Boundary terms in a cluster bound for the t–J model on the dice lattice at n = 1/3

Spin-½ electrons move on an infinite two-dimensional lattice with sites A, B and C in each cell, and the operators c are projected so that no site is doubly occupied. Each cell's bonds, with the far end's cell offset in brackets, are A–B, B–A(1,0), C–A(1,0), B–A(0,1), C–A(0,1), C–A(1,1). Coordination numbers are 6 for A, and 3 for B and C.

  H = Σ_bonds [−t T_ij + J(S_i·S_j − (1/4) n_i n_j)],

with T_ij = Σ_σ (c†_iσ c_jσ + h.c.), n_i = n_i↑ + n_i↓ and S_i the spin at i. Here t = 1 and J = 1. There are n = 1/3 electrons per site, or 1 per cell, and e is the ground-state energy per site.

Take the cluster B00 C00 A01 B01 A10, with sites numbered 1 to 5 in that order. Sites are named by position, so B10 is site B of cell (1,0). Which equalities between the means of equivalent operators raise its lower bound on e most, starting from equal weights?

Bounds are rounded outwards (lower ones down, upper ones up). Gaps and percentages come from the printed numbers.

Averaging a ground state over the lattice's symmetries keeps its energy and gives equivalent terms equal means. The equivalent sites are B ~ C. So if a cluster operator h has the same total coefficient, for each type of term, as one cell of H − μ Σ n_i, then 3e − μ = ⟨h⟩, which is at least the lowest level λ of h over all sectors of particle number and Sᶻ. Each bound has its own best μ, and a cluster's means refer to a mixture of the lowest states of h with the right density. The cluster has the bonds 13 15 23 25 34. Equal weights give
  h = −1.2(T_13 + T_15 + T_23 + T_25 + T_34) + 1.2(S_1·S_3 + S_1·S_5 + S_2·S_3 + S_2·S_5 + S_3·S_4) − 0.3(n_1 n_3 + n_1 n_5 + n_2 n_3 + n_2 n_5 + n_3 n_4) − μ[0.5(n_3 + n_5) + (2/3)(n_1 + n_2 + n_4)],
and e ≥ −1.2966 at μ ≈ −3.15. The largest sector has 30 states. Some of the means that should agree are (uncertified)
  T_13 0.596, T_15 0.609, T_23 0.596, T_25 0.609, T_34 0.458;
  S_1·S_3 −0.081, S_1·S_5 −0.054, S_2·S_3 −0.081, S_2·S_5 −0.054, S_3·S_4 −0.010;
  n_1 n_3 0.107, n_1 n_5 0.072, n_2 n_3 0.107, n_2 n_5 0.072, n_3 n_4 0.014;
  n_3 0.505, n_5 0.427;
  n_1 0.340, n_2 0.340, n_4 0.121.

Upper bounds come from trial states. Uncorrelated sites, filled at random, have energy −1/18. A Fermi sea with one fixed spin direction on each site (a net spin of 0.17 per site) gives e ≤ −0.7422. Separate strips holding 8/9 of the bonds, in matrix-product states of bond dimension 120, give e ≤ −0.8469. A gap is the distance from a lower bound to −0.8469, relative to the energy −1/18 + 0.8469 ≈ 0.7913 gained over the uncorrelated sites.

If operators F and G are equivalent in the lattice, a multiple of F − G may be added to h, and the best one forces ⟨F⟩ = ⟨G⟩. For the five types of operator whose means disagree most, among simple ones on up to three orbitals, imposing just the most violated relation gives
  n_1 − n_4, with mean 0.219: e ≥ −1.2712;
  T_12 − T_24, with mean 0.177: e ≥ −1.2803;
  n_1 T_23 − n_4 T_23, with mean 0.153: e ≥ −1.2719;
  T_15 − T_34, with mean 0.151: e ≥ −1.2899;
  n_3 T_12 − n_3 T_24, with mean 0.138: e ≥ −1.2755.
Each step below makes such trials and keeps the best, reoptimizing all coefficients. An arrow is a translation, and ~ another symmetry.
step | F | G | their sites | ⟨F⟩, ⟨G⟩ before | both after | lower bound | its rise as a share of the starting gap
1 | n_1 | n_4 | B00 → B01 | 0.340, 0.121 | 0.237 | −1.2712 | 5.6%
2 | n_3 T_25 | n_5 T_13 | A01 C00 A10 ~ A10 B00 A01 | 0.287, 0.175 | 0.225 | −1.2605 | 2.4%
3 | T_34 | T_15 | A01 B01 ~ B00 A10 | 0.592, 0.529 | 0.557 | −1.2579 | 0.6%
4 | T_23 | T_13 | C00 A01 ~ B00 A01 | 0.598, 0.534 | 0.562 | −1.2559 | 0.4%
5 | n_5 T_13 | n_5 T_23 | A10 B00 A01 ~ A10 C00 A01 | 0.213, 0.204 | 0.213 | −1.2557 | 0.04%
6 | T_25 | T_15 | C00 A10 ~ B00 A10 | 0.568, 0.561 | 0.564 | −1.2556 | 0.02%

Steps 2 and 5 bring in operators that h did not contain. Rounded to three decimals, the final certificate, at μ = −3.061, adds to h
  1.002(n_1 − n_4) + 0.553(n_3 T_25 − n_5 T_13) + 0.263(T_34 − T_15) + 0.234(T_23 − T_13) + 0.119(n_5 T_13 − n_5 T_23) + 0.027(T_25 − T_15).
With 0, 1, 2, … electrons the lowest levels are about 0.00, −0.706, −0.706, 0.28, 1.87, 5.04. The proved minimum gives e ≥ [−0.7058 − 3.061]/3 = −1.2556.

Optimizing the weights of H's terms imposes 15 relations and gives −1.2556. Whole families, with S_ij = ½ c†_i σ c_j + h.c. (σ being the Pauli matrices), add to that:
family | more relations | lower bound | share of that gap closed
+ the families on up to two orbitals together | 3 | −1.2536 | 0.5%
+ the families on up to three orbitals together | 45 | −1.2532 | 0.6%
The families n_i n_j, S_i·S_j, n_k T_ij, S_k·S_ij, T_ij, n_k n_i n_j and n_k S_i·S_j, with 45 relations in all, gain next to nothing alone and have no row. The last row took 0.1 s from a warm start, and the six chosen relations reach 94% of its gain over their starting point.

The gap 0.4063 of the best bound splits among the terms of H by the difference of their uncertified means:
term | coefficient per site | mean in the bound | in the best trial state | part of the gap
T_ij | −2 | 0.5599 | 0.3709 | 0.378
S_i·S_j | 2 | −0.0500 | −0.0285 | 0.043
n_i n_j | −0.5 | 0.0667 | 0.0962 | −0.015

Result: −1.2532 ≤ e ≤ −0.8469, a gap of 51%. The lower bound comes from adding the families on up to three orbitals together, by a separate certificate that is not shown. The best mean-field energy found, −0.7422, is too high by 0.1047 to 0.5110.